Ising wheel of seven spins with a staggered mode

With Pauli matrices X, Y, Z, and no cut-off on the quanta, whose energy is the unit,
H = h + a†a + gV(a + a†), g = 0.3,
h = X₁ + X₂ + X₃ + X₄ + X₅ + X₆ + X₇ + 0.25(Z₁Z₂ + Z₁Z₃ + Z₁Z₄ + Z₁Z₅ + Z₁Z₆ + Z₁Z₇ + Z₂Z₃ + Z₂Z₇ + Z₃Z₄ + Z₄Z₅ + Z₅Z₆ + Z₆Z₇),
V = Z₁ − Z₂ − Z₃ − Z₄ − Z₅ − Z₆ − Z₇.
Enclose the lowest energy E.

Bounds are rounded outwards (lower ones down, upper ones up). Gaps come from the printed numbers.

h has the lowest level −7.160. With |A|² = A†A, dropping |a + gV|² leaves h − 0.09V² ≥ −8.105, where
V² = 7 − 2(Z₁Z₂ + Z₁Z₃ + Z₁Z₄ + Z₁Z₅ + Z₁Z₆ + Z₁Z₇ − Z₂Z₃ − Z₂Z₄ − Z₂Z₅ − Z₂Z₆ − Z₂Z₇ − Z₃Z₄ − Z₃Z₅ − Z₃Z₆ − Z₃Z₇ − Z₄Z₅ − Z₄Z₆ − Z₄Z₇ − Z₅Z₆ − Z₅Z₇ − Z₆Z₇).
The bound ignores the commutators
C = [h, V] = −2i(Y₁ − Y₂ − Y₃ − Y₄ − Y₅ − Y₆ − Y₇),
D = [V, C] = −4(X₁ + X₂ + X₃ + X₄ + X₅ + X₆ + X₇),
C†C = 28 − 8(Y₁Y₂ + Y₁Y₃ + Y₁Y₄ + Y₁Y₅ + Y₁Y₆ + Y₁Y₇ − Y₂Y₃ − Y₂Y₄ − Y₂Y₅ − Y₂Y₆ − Y₂Y₇ − Y₃Y₄ − Y₃Y₅ − Y₃Y₆ − Y₃Y₇ − Y₄Y₅ − Y₄Y₆ − Y₄Y₇ − Y₅Y₆ − Y₅Y₇ − Y₆Y₇).

Eigenstates have ⟨[H, Va]⟩ = ⟨(C − V)a − gV²⟩ = 0. Adding cg times this and its adjoint turns the square into |a + g(1 − c)V − gcC|², and leaves h − g²[(1 + c²)V² − c(1 − c)D + c²C†C]. Its lowest level, a lower bound on E for any c, is at least −7.874 at c = 0.15, −7.847 at 0.2, −7.846 at 0.25, −7.872 at 0.3 and −8.038 at 0.4 (near the best of eleven values tried, 60 ms in all). For c = 0.25 the operator is
h − 0.095625V² + 0.016875D − 0.005625C†C = −0.826875 + 0.9325(X₁ + X₂ + X₃ + X₄ + X₅ + X₆ + X₇) + 0.045(Y₁Y₂ + Y₁Y₃ + Y₁Y₄ + Y₁Y₅ + Y₁Y₆ + Y₁Y₇ − Y₂Y₃ − Y₂Y₄ − Y₂Y₅ − Y₂Y₆ − Y₂Y₇ − Y₃Y₄ − Y₃Y₅ − Y₃Y₆ − Y₃Y₇ − Y₄Y₅ − Y₄Y₆ − Y₄Y₇ − Y₅Y₆ − Y₅Y₇ − Y₆Y₇) + 0.44125(Z₁Z₂ + Z₁Z₃ + Z₁Z₄ + Z₁Z₅ + Z₁Z₆ + Z₁Z₇) + 0.05875(Z₂Z₃ + Z₂Z₇ + Z₃Z₄ + Z₄Z₅ + Z₅Z₆ + Z₆Z₇) − 0.19125(Z₂Z₄ + Z₂Z₅ + Z₂Z₆ + Z₃Z₅ + Z₃Z₆ + Z₃Z₇ + Z₄Z₆ + Z₄Z₇ + Z₅Z₇).

The adiabatic bound works with the coordinate q = (a + a†)/2 instead. The zero-point energy of an oscillator of frequency κ gives a†a ≥ (1 − κ²)q² − (1 − κ)/2, and what is left can be minimized at each q. The lowest level of h + 0.6qV is concave in q, so it lies above its chords, and its slope is at most 4.2 in size. At q = 0, ±0.4, …, ±2.8 it is at least −7.161, −7.378, −7.966, −8.823, −9.877, −11.078, −12.387, −13.777. With κ = 0.15 the worst piece is −5.661 − 2.635q + 0.9775q² − 0.425, at q ≈ 1.348, so E ≥ −7.862. A finer and wider grid gives −7.845 at κ = 0.15, and a coherent state at q = 1.2 gives E ≤ −7.382.

Ritz gives −7.387 with 1 quantum, −7.482 with 2, −7.569 with 4 and −7.60310 with 8. From below, E ≥ x if every 128×128 pivot Fₙ = h + n − x − (n + 1)g²VFₙ₊₁⁻¹V is positive, where a completed square shows Fₙ ≥ n/2 for large n. With that and Ritz at 29 quanta, E is in [−7.6040175, −7.6040174] (0.7 s). Relative to the shift from h's level (≈ 0.444) the gaps are 113% (square), 55% (commutator) and 54% (adiabatic).

uncertified means | h | V² | D | C†C
lowest level at c = 0 | −6.65 | 16.16 | 25.44 | 12.09
at c = 0.25 | −6.43 | 18.40 | 24.53 | 11.67
Ritz state, with ⟨a†a⟩ ≈ 0.87 | −6.34 | 16.33 | 24.09 | 27.14

As g varies, with the lower bounds on the left:
g | square | commutator (c) | adiabatic (κ) | E | coherent state
0.075 | −7.202 | −7.185 (0.2) | −7.186 (0.95) | [−7.175, −7.174] | −7.160
0.15 | −7.334 | −7.264 (0.25) | −7.259 (0.82) | [−7.223, −7.222] | −7.160
0.225 | −7.595 | −7.432 (0.25) | −7.412 (0.55) | [−7.326, −7.325] | −7.160
0.3 | −8.105 | −7.846 (0.25) | −7.845 (0.15) | [−7.605, −7.604] | −7.382
0.45 | −11.456 | −11.366 (0.1) | −11.692 (0.05) | [−11.228, −11.227] | −11.191
0.6 | −18.466 | −18.422 (0.03) | −18.843 (0) | [−18.353, −18.352] | −18.330